NH₃⁹⁺ as a zigzag, lowest π state: a lower bound from the local energy, built term by term

An electron moves around these fixed nuclei, with positions (x, y, z) in bohr:
  1: charge 7 at (0.01, 0.003, 0)
  2: charge 1 at (−0.515, −0.473, 0)
  3: charge 1 at (−1.215, −0.123, 0)
  4: charge 1 at (−1.74, −0.599, 0)
E is the lowest level that is odd in z. In atomic units, without the constant repulsion between the nuclei, H = −∇²/2 + V, where V is the sum over the nuclei of −(charge)/(distance from the nucleus). The lowest such state is χ = z times a positive function, as it has no nodes beyond those that its symmetry forces. Since ∇²χ = 0, ∇²(χf) = χΔf, where Δf = ∇²f + 2∇χ·∇f/χ.
A variational calculation with many Gaussians gives E ≈ −8.591 (computed). The task is to prove a lower bound without a basis set.

Terms that are alike share a coefficient, and are written as sums:
  Σ_A is over nucleus 1
  Σ_B is over nucleus 2
  Σ_C is over nucleus 3
  Σ_D is over nucleus 4
  Σ_K is over the pair (1, 2), 0.71 apart
  Σ_L is over the pair (3, 4), 0.71 apart
  Σ_M is over the pair (2, 3), 0.78 apart
Inside a sum, a is the electron's distance from the first nucleus and b from the second. So |∇a| = 1 and Δa = 4/a, and c = ∇a·∇b is the cosine of the angle between the directions to the two nuclei. Also r² = x² + y² + z².

The local energy of φ = χ exp(−S) is
  W = Hφ/φ = V + ΔS/2 − |∇S|²/2.
For any state ψ of this symmetry, integration by parts gives ⟨ψ|H − W|ψ⟩ = ∫|∇ψ − ψ∇φ/φ|²/2 ≥ 0, so E ≥ inf W (Barta's inequality). Here S must be finite inside the region. It may have cusps, but no kink across a surface, which would add a delta function to W. W is concave in the coefficients of S, so optimizing them is a convex problem with one constraint for each configuration, and only a few constraints are active. Adding a multiple of f to S changes W at the rate Δf/2 − ∇S·∇f. It can raise the best bound by at most its coefficient times the sum of these rates, weighted by the active constraints' Lagrange multipliers. Limits are for ε → 0⁺. Where W diverges, the constraint is that its leading coefficient is not negative, and the rates are those of that coefficient. The rates use the printed coefficients. Multipliers and optimized values are only computed. The multipliers add up to 1, apart from those where W diverges, and negligible ones are left out. “Proved” means that W ≥ the bound was verified for all configurations by interval arithmetic on boxes, with 1/r as a coordinate far away, and with each pole bounded through its coefficient. Proved bounds are rounded down, and the gaps and their percentages come from the bounds and E as printed.

Start with S = α Σ_A(a) + β Σ_B(a) + γ Σ_C(a) + δ Σ_D(a), a product of orbitals on all the nuclei. W's poles at the nuclei must not be negative, so α ≥ 7/2, β ≥ 1/2, γ ≥ 1/2 and δ ≥ 1/2. But far away all the ∇a are parallel, so |∇S|² tends to at least 25, and the best bound is only −25/2. S needs each cusp only near its own nucleus.

Each new term comes from a scan of simple ones, with additive constants sized from the variational calculation. Every candidate in turn is added, with all the coefficients roughly optimized, and one is picked by how close its bound comes to the computed E, with a penalty for a long formula. The other candidates shown are sampled afterwards, favouring those that gain, but leaving out any that beat it or nearly tie. Pairs of the candidates shown are tried too, though some may be skipped. A pair is kept only if it looks clearly better than those tried that include the term picked and have no tiny coefficient. The search also tries dropping a term that it added earlier, or changing any additive constant in it. These tries are reported only when they are adopted.

Round 1. About 350 candidates are tried for a term ηf, including these:
  f = Σ_B(ln(1 + a²)), Δf = Σ_B(10/(1 + a²) − 4a²/(1 + a²)²).
  f = Σ_B(ln(0.3 + a²)), Δf = Σ_B(10/(0.3 + a²) − 4a²/(0.3 + a²)²).
  f = Σ_B(ln(0.5 + a)), Δf = Σ_B(4/(a(0.5 + a)) − 1/(0.5 + a)²).
  f = ln(5 Σ_A(exp(−2a)) + Σ_B(exp(−2a)) + Σ_C(exp(−2a)) + Σ_D(exp(−2a))).
With all the coefficients optimized again:
  f | best η | bound
  Σ_B(ln(1 + a²)) | no gain (meaning under about 1% of what is left to gain)
  Σ_B(ln(0.3 + a²)) | no gain
  Σ_B(ln(0.5 + a)) | 0.99 | −10.24
  ln(5 Σ_A(exp(−2a)) + Σ_B(exp(−2a)) + Σ_C(exp(−2a)) + Σ_D(exp(−2a))) | −0.62 | −8.70
Keep ln(5 Σ_A(exp(−2a)) + Σ_B(exp(−2a)) + Σ_C(exp(−2a)) + Σ_D(exp(−2a))), so that S = α Σ_A(a) + β Σ_B(a) + γ Σ_C(a) + δ Σ_D(a) + η ln(5 Σ_A(exp(−2a)) + Σ_B(exp(−2a)) + Σ_C(exp(−2a)) + Σ_D(exp(−2a))).
With η = −0.6, δ = 0.1, γ = 0.03, β = 0.1 and α = 2.45, E ≥ −8.707 is proved, which leaves a gap of 0.12 to the computed E.
At the optimum, the active constraints are:
  (1) (−0.31, −0.15, 0.57), 0.67 from nucleus 1: multiplier 0.67
  (2) (0.4, 0.1, 0), 0.40 from nucleus 1: multiplier 0.33

Round 2. About 340 candidates are tried for a term ζf, including these:
  f = Σ_K(a/(2 + b)), Δf = Σ_K(4/(a(2 + b)) − 4a/(b(2 + b)²) − 2c/(2 + b)² + 2a/(2 + b)³).
  f = Σ_A(a²/(2 + a)), Δf = Σ_A(10/(2 + a) − 8a/(2 + a)² + 2a²/(2 + a)³).
  f = ln(0.2 Σ_A(exp(−3a)) + Σ_B(exp(−3a)) + Σ_C(exp(−3a)) + Σ_D(exp(−3a))).
One more from the sample is left out, because its weighted sum of rates is unreliable.
With all the coefficients optimized again:
  f | rates at (1), (2) | weighted sum | best ζ | bound
  Σ_K(a/(2 + b)) | −0.30, 0.35 | −0.086 | −0.70 | −8.646
  Σ_A(a²/(2 + a)) | −0.0063, 0.63 | 0.20 | 0.28 | −8.660
  ln(0.2 Σ_A(exp(−3a)) + Σ_B(exp(−3a)) + Σ_C(exp(−3a)) + Σ_D(exp(−3a))) | −1.4, 0.93 | −0.63 | −0.023 | −8.694
Keep Σ_K(a/(2 + b)), so that S = α Σ_A(a) + β Σ_B(a) + γ Σ_C(a) + δ Σ_D(a) + η ln(5 Σ_A(exp(−2a)) + Σ_B(exp(−2a)) + Σ_C(exp(−2a)) + Σ_D(exp(−2a))) + ζ Σ_K(a/(2 + b)).
With ζ = −0.7, η = −0.47, δ = 0.1, γ = 0.038, β = 0.078 and α = 2.918, E ≥ −8.648 is proved, which leaves a gap of 0.057.
At the optimum, the active constraints are:
  (1) (−0.5, 0.3, 0.6), 0.84 from nucleus 1: multiplier 0.52
  (2) (0.07, −0.42, 0), 0.43 from nucleus 1: multiplier 0.27
  (3) (0.35, −0.03, 0), 0.34 from nucleus 1: multiplier 0.19
  (4) (−3, −0.9, 0), 1.3 from nucleus 4: multiplier 0.02

Round 3. About 340 candidates are tried for a term κf, including these:
  f = Σ_M((a − b)²/(a + b)²), Δf = Σ_M(8(a − b)/(a(a + b)²) − 8(a − b)/(b(a + b)²) + 4(1 − c)/(a + b)² − 8(a − b)²/(a(a + b)³) − 8(a − b)²/(b(a + b)³) + 12(1 + c)(a − b)²/(a + b)⁴).
  f = x/(0.3 + r²), Δf = 8r²x/(0.3 + r²)³ − 14x/(0.3 + r²)².
  f = ln(Σ_A(exp(−4a)) + Σ_B(exp(−4a)) + 30 Σ_C(exp(−4a)) + Σ_D(exp(−4a))).
  f = Σ_L(a/(a + b)), Δf = Σ_L(4/(a(a + b)) − 2(3 + c)/(a + b)² − 4a/(b(a + b)²) + 4a(1 + c)/(a + b)³).
  f = ln(Σ_A(exp(−8a)) + Σ_B(exp(−8a)) + 1.5 Σ_C(exp(−8a)) + Σ_D(exp(−8a))).
With all the coefficients optimized again:
  f | rates at (1), (2), (3), (4) | weighted sum | best κ | bound
  Σ_M((a − b)²/(a + b)²) | 0.19, −1.1, 0.049, 0.044 | −0.19 | −0.011 | −8.645
  x/(0.3 + r²) | 0.95, −2.6, −15, −0.27 | −3.1 | −0.012 | −8.619
  ln(Σ_A(exp(−4a)) + Σ_B(exp(−4a)) + 30 Σ_C(exp(−4a)) + Σ_D(exp(−4a))) | −2.4, −1.3, −4.0, 11 | −2.1 | −0.0081 | −8.632
  Σ_L(a/(a + b)) | 0.061, −0.13, −0.11, 0.13 | −0.022 | no gain
  ln(Σ_A(exp(−8a)) + Σ_B(exp(−8a)) + 1.5 Σ_C(exp(−8a)) + Σ_D(exp(−8a))) | 15, −2.1, −16, 20 | 4.6 | 0.0027 | −8.638
Keep x/(0.3 + r²), so that S = α Σ_A(a) + β Σ_B(a) + γ Σ_C(a) + δ Σ_D(a) + η ln(5 Σ_A(exp(−2a)) + Σ_B(exp(−2a)) + Σ_C(exp(−2a)) + Σ_D(exp(−2a))) + ζ Σ_K(a/(2 + b)) + κx/(0.3 + r²).
With κ = −0.012, ζ = −0.6, η = −0.45, δ = 0.09, γ = 0.07, β = 0.096 and α = 2.896, E ≥ −8.62 is proved, which leaves a gap of 0.029.
At the optimum, the active constraints are:
  (1) (−0.15, −0.16, 0.52), 0.57 from nucleus 1: multiplier 0.65
  (2) (0.1, 0.38, 0), 0.39 from nucleus 1: multiplier 0.25
  (3) (−2.8, −0.8, 0), 1.1 from nucleus 4: multiplier 0.1

Round 4. About 340 candidates are tried for a term νf, including these:
  f = ln(30 Σ_A(exp(−2a)) + Σ_B(exp(−2a)) + Σ_C(exp(−2a)) + Σ_D(exp(−2a))).
  f = ln(2 Σ_A(exp(−4a)) + Σ_B(exp(−4a)) + Σ_C(exp(−4a)) + Σ_D(exp(−4a))).
  f = y/(0.3 + r²)², Δf = 24r²y/(0.3 + r²)⁴ − 28y/(0.3 + r²)³.
  f = x/√(0.3 + r²), Δf = 3r²x/((0.3 + r²)²√(0.3 + r²)) − 7x/((0.3 + r²)√(0.3 + r²)).
  f = x/√(1 + r²), Δf = 3r²x/((1 + r²)²√(1 + r²)) − 7x/((1 + r²)√(1 + r²)).
With all the coefficients optimized again:
  f | rates at (1), (2), (3) | weighted sum | best ν | bound
  ln(30 Σ_A(exp(−2a)) + Σ_B(exp(−2a)) + Σ_C(exp(−2a)) + Σ_D(exp(−2a))) | 0.0259, −2.64, 5.37 | −0.11 | −0.11 | −8.6139
  ln(2 Σ_A(exp(−4a)) + Σ_B(exp(−4a)) + Σ_C(exp(−4a)) + Σ_D(exp(−4a))) | 0.92, −4.9, 8.8 | 0.25 | 0.026 | −8.6116
  y/(0.3 + r²)² | 2.1, −34, −0.039 | −7.1 | −0.00063 | −8.6168
  x/√(0.3 + r²) | 1.05, −2.06, 0.271 | 0.19 | 0.012 | −8.6169
  x/√(1 + r²) | 0.68, −1.1, 0.34 | 0.20 | 0.011 | −8.6169
Keep ln(2 Σ_A(exp(−4a)) + Σ_B(exp(−4a)) + Σ_C(exp(−4a)) + Σ_D(exp(−4a))), so that S = α Σ_A(a) + β Σ_B(a) + γ Σ_C(a) + δ Σ_D(a) + η ln(5 Σ_A(exp(−2a)) + Σ_B(exp(−2a)) + Σ_C(exp(−2a)) + Σ_D(exp(−2a))) + ζ Σ_K(a/(2 + b)) + κx/(0.3 + r²) + ν ln(2 Σ_A(exp(−4a)) + Σ_B(exp(−4a)) + Σ_C(exp(−4a)) + Σ_D(exp(−4a))).
With ν = 0.026, κ = −0.008, ζ = −0.68, η = −0.544, δ = 0.09, γ = 0.054, β = 0.085 and α = 2.853, E ≥ −8.613 is proved, which leaves a gap of 0.022.
At the optimum, the active constraints are:
  (1) (−0.11, 0.48, 0), 0.49 from nucleus 1: multiplier 0.439
  (2) (0.08, −0.38, 0.14), 0.41 from nucleus 1: multiplier 0.27
  (3) (−0.38, −0.48, 0.67), 0.68 from nucleus 2: multiplier 0.23
  (4) (−3.1, −0.9, 0), 1.4 from nucleus 4: multiplier 0.06
  (5) (0.14, 0.36, 0), 0.38 from nucleus 1: multiplier 0.001

Round 5. About 330 candidates are tried for a term τf, including these:
  f = Σ_L(ln(1 + (a − b)²)), Δf = Σ_L(8(a − b)/(a(1 + (a − b)²)) − 8(a − b)/(b(1 + (a − b)²)) + 4(1 − c)/(1 + (a − b)²) + 8(a − b)²(c − 1)/(1 + (a − b)²)²).
  f = 1/(0.1 + r²), Δf = 8r²/(0.1 + r²)³ − 10/(0.1 + r²)².
  f = Σ_L(b/(2 + a)), Δf = Σ_L(4/(b(2 + a)) − 4b/(a(2 + a)²) − 2c/(2 + a)² + 2b/(2 + a)³).
  f = Σ_C(1/(0.3 + a²)), Δf = Σ_C(8a²/(0.3 + a²)³ − 10/(0.3 + a²)²).
  f = Σ_L(1/(a² + b²)), Δf = Σ_L(−20/(a² + b²)² + 8a²/(a² + b²)³ + 8b²/(a² + b²)³ + 16abc/(a² + b²)³).
With all the coefficients optimized again:
  f | rates at (1), (2), (3), (4), (5) | weighted sum | best τ | bound
  Σ_L(ln(1 + (a − b)²)) | −0.81, 0.52, 0.71, −0.38, −0.72 | −0.075 | −0.064 | −8.6084
  1/(0.1 + r²) | 13, 5.7, 5.8, 0.22, 5.4 | 8.6 | 0.00045 | −8.6095
  Σ_L(b/(2 + a)) | −0.25, 0.12, 0.28, −0.42, −0.39 | −0.039 | −0.15 | −8.6079
  Σ_C(1/(0.3 + a²)) | 0.39, 0.68, 0.61, 0.75, 1.0 | 0.54 | 0.010 | −8.6070
  Σ_L(1/(a² + b²)) | 0.22, 0.17, 0.086, 0.68, 0.41 | 0.20 | 0.0027 | −8.6111
Keep Σ_C(1/(0.3 + a²)), so that S = α Σ_A(a) + β Σ_B(a) + γ Σ_C(a) + δ Σ_D(a) + η ln(5 Σ_A(exp(−2a)) + Σ_B(exp(−2a)) + Σ_C(exp(−2a)) + Σ_D(exp(−2a))) + ζ Σ_K(a/(2 + b)) + κx/(0.3 + r²) + ν ln(2 Σ_A(exp(−4a)) + Σ_B(exp(−4a)) + Σ_C(exp(−4a)) + Σ_D(exp(−4a))) + τ Σ_C(1/(0.3 + a²)).
With τ = 0.01, ν = 0.03, κ = −0.008, ζ = −0.68, η = −0.568, δ = 0.083, γ = 0.064, β = 0.0857 and α = 2.823, E ≥ −8.6076 is proved, which leaves a gap of 0.017.

In all, S = 2.823 Σ_A(a) + 0.0857 Σ_B(a) + 0.064 Σ_C(a) + 0.083 Σ_D(a) − 0.568 ln(5 Σ_A(exp(−2a)) + Σ_B(exp(−2a)) + Σ_C(exp(−2a)) + Σ_D(exp(−2a))) − 0.68 Σ_K(a/(2 + b)) − 0.008x/(0.3 + r²) + 0.03 ln(2 Σ_A(exp(−4a)) + Σ_B(exp(−4a)) + Σ_C(exp(−4a)) + Σ_D(exp(−4a))) + 0.01 Σ_C(1/(0.3 + a²))
gives E ≥ −8.6076. The gap is 0.19% of the binding energy, −E.